When does a Dirac level dive? Critical couplings of the softened Coulomb field 3 ln(1 + 1/(3r)) in two dimensions

In the continuum in two dimensions (ħ = c = 1, unit mass), the radial Dirac equations are G′ + κG/r = (1 + E − V)F and F′ − κF/r = (1 − E + V)G. Here V = −ζf, with f = 3 ln(1 + 1/(3r)). For κ = −1/2, 1/2 and −3/2, bound the ζ at which the lowest level reaches the lower continuum, E = −1. Errors are relative to that ζ.

Bounds are rounded outwards (lower ones down, upper ones up). Errors come from the printed numbers.

At E = −1, eliminating F leaves the form ∫[(G′ + κG/r)²/(ζf) + (2 − ζf)G²] dr, which is positive until the level dives. Completing the square with any y(r) gives ζ ≥ inf L, where L = (2 + y′ − 2κy/r)/((1 + y²)f). Setting the form to zero for a trial G, with averages in G², gives ζ ≤ (1 + √(1 + PK))/P, with P = ⟨f⟩ and K = ⟨(G′/G + κ/r)²/f⟩. From a simple start, and with coefficients from convex optimization, each step adds the term that does best and can be rounded and proved in interval arithmetic, with near ties going to the shorter formula. A few of the others, picked by rank, are compared with it, using unrounded and uncertified optima. The tables give L at a few radii, the lower bound's error, and the time to round and prove it. Errors are measured from the middle of a validated node count's interval.

Take κ = −1/2.
1. With y = 0.7, L = (2 + 0.7/r)/(1.49f) ≥ 1.25, tightest at r ≈ 0.20.
2. Adding ln(1 + 5r) removes 92% of the error. That gain would be 97% as large with r/(0.5 + r) and 60% with 1/(0.1 + r). With y = 0.2 + 0.617 ln(1 + 5r), y′ + y/r = 0.2/r + 0.617(ln(1 + 5r)/r + 5/(1 + 5r)) and L ≥ 1.616, tightest at r ≈ 0.092 and 0.60.
3. Adding e^(−20r) removes 67% of the error. That gain would be 96% as large with r/√(0.0025 + r²) and 35% with r e^(−r). With y = 0.183 + 0.61 ln(1 + 5r) − 0.1e^(−20r), y′ + y/r = 0.183/r + 0.61(ln(1 + 5r)/r + 5/(1 + 5r)) + (2 − 0.1/r)e^(−20r) and L ≥ 1.638, tightest at r ≈ 0.17.
4. Adding √r removes 65% of the error. That gain would be 57% as large with r/(0.5 + r) and 32% with r/√(0.0001 + r²). With y = 0.09 + 0.35 ln(1 + 5r) − 0.085e^(−20r) + 0.61√r, y′ + y/r = 0.09/r + 0.35(ln(1 + 5r)/r + 5/(1 + 5r)) + (1.7 − 0.085/r)e^(−20r) + 0.915/√r and L ≥ 1.645, tightest at r ≈ 0.17 and 0.79.
A node count gives 1.64883 < ζ < 1.64884.
step | L(0.02) | L(0.09) | L(0.26) | L(0.63) | L(2) | error | time
1 | 2.88 | 1.41 | 1.27 | 1.64 | 3.41 | 24% | 7 ms
2 | 1.930 | 1.617 | 1.629 | 1.617 | 1.766 | 2.0% | 30 ms
3 | 1.669 | 1.641 | 1.639 | 1.642 | 1.808 | 0.66% | 80 ms
4 | 1.6470 | 1.6505 | 1.6472 | 1.6459 | 1.6795 | 0.23% | 0.1 s
G = √r e^(−2.5r) has P ≈ 2.43465 and K = ⟨2.5²/f⟩ ≈ 3.40418, so ζ ≤ 1.663 (0.86%).

Take κ = 1/2.
1. With y = −0.7, L = (2 + 0.7/r)/(1.49f) ≥ 1.25, tightest at r ≈ 0.20.
2. Adding 1/√r removes 88% of the error. That gain would be 94% as large with 1/(0.1 + r). With y = 0.9 − 0.715/√r, y′ − y/r = −0.9/r + 1.0725/r^(3/2) and L ≥ 2.07, tightest at r ≈ 0.040 and 0.45.
3. Adding √r removes 71% of the error. That gain would be 97% as large with e^(−r). With y = 0.2 − 0.53/√r + 0.759√r, y′ − y/r = −0.2/r + 0.795/r^(3/2) − 0.3795/√r and L ≥ 2.152, tightest at r ≈ 0.11 and 0.70.
A node count gives 2.18556 < ζ < 2.18557.
step | L(0.01) | L(0.081) | L(0.24) | L(0.61) | L(2) | error | time
1 | 4.56 | 1.46 | 1.26 | 1.62 | 3.41 | 43% | 6 ms
2 | 2.32 | 2.12 | 2.15 | 2.12 | 3.61 | 5.3% | 40 ms
3 | 2.778 | 2.159 | 2.173 | 2.155 | 2.288 | 1.5% | 50 ms
G = r^(3/2) e^(−4.1r) has P ≈ 1.82902 and K = ⟨(2/r − 4.1)²/f⟩ ≈ 4.89713, so ζ ≤ 2.272 (4.0%). G = r^(3/2) e^(−5.4√r) has P ≈ 1.75881 and K = ⟨(2/r − 2.7/√r)²/f⟩ ≈ 4.06014, so ζ ≤ 2.1909 (0.24%).

Take κ = −3/2.
1. With y = 0.8, L = (2 + 2.4/r)/(1.64f) ≥ 2.68, tightest at r ≈ 0.40.
2. Adding ln(1 + 5r) removes 97% of the error. That gain would be 97% as large with 1/(1 + r). With y = 0.17 + 0.522 ln(1 + 5r), y′ + 3y/r = 0.51/r + 1.566 ln(1 + 5r)/r + 2.61/(1 + 5r) and L ≥ 2.986, tightest at r ≈ 0.65.
3. Adding e^(−2r) removes 73% of the error. That gain would be 95% as large with r/(1 + r²). With y = −0.16 + 0.6968 ln(1 + 5r) + 0.312e^(−2r), y′ + 3y/r = −0.48/r + 0.6968(3 ln(1 + 5r)/r + 5/(1 + 5r)) + 0.312(3/r − 2)e^(−2r) and L ≥ 2.994, tightest at r ≈ 0.19, 0.59 and 1.3.
A node count gives 2.99694 < ζ < 2.99695.
step | L(0.08) | L(0.22) | L(0.44) | L(0.83) | L(2) | error | time
1 | 3.96 | 2.84 | 2.69 | 2.94 | 4.22 | 11% | 9 ms
2 | 3.051 | 2.990 | 2.990 | 2.990 | 3.128 | 0.37% | 30 ms
3 | 3.0413 | 2.9946 | 2.9945 | 2.9944 | 3.0012 | 0.098% | 0.1 s
G = r^(3/2) e^(−3.7r) has P ≈ 1.69707 and K = ⟨3.7²/f⟩ ≈ 9.46843, so ζ ≤ 3.024 (0.90%). G = r² e^(−6.7√r) has P ≈ 1.67128 and K = ⟨(0.5/r − 3.35/√r)²/f⟩ ≈ 9.02985, so ζ ≤ 2.9986 (0.055%).

The local and trial bounds alone prove that κ = −1/2 dives before κ = 1/2, and prove that κ = 1/2 dives before κ = −3/2.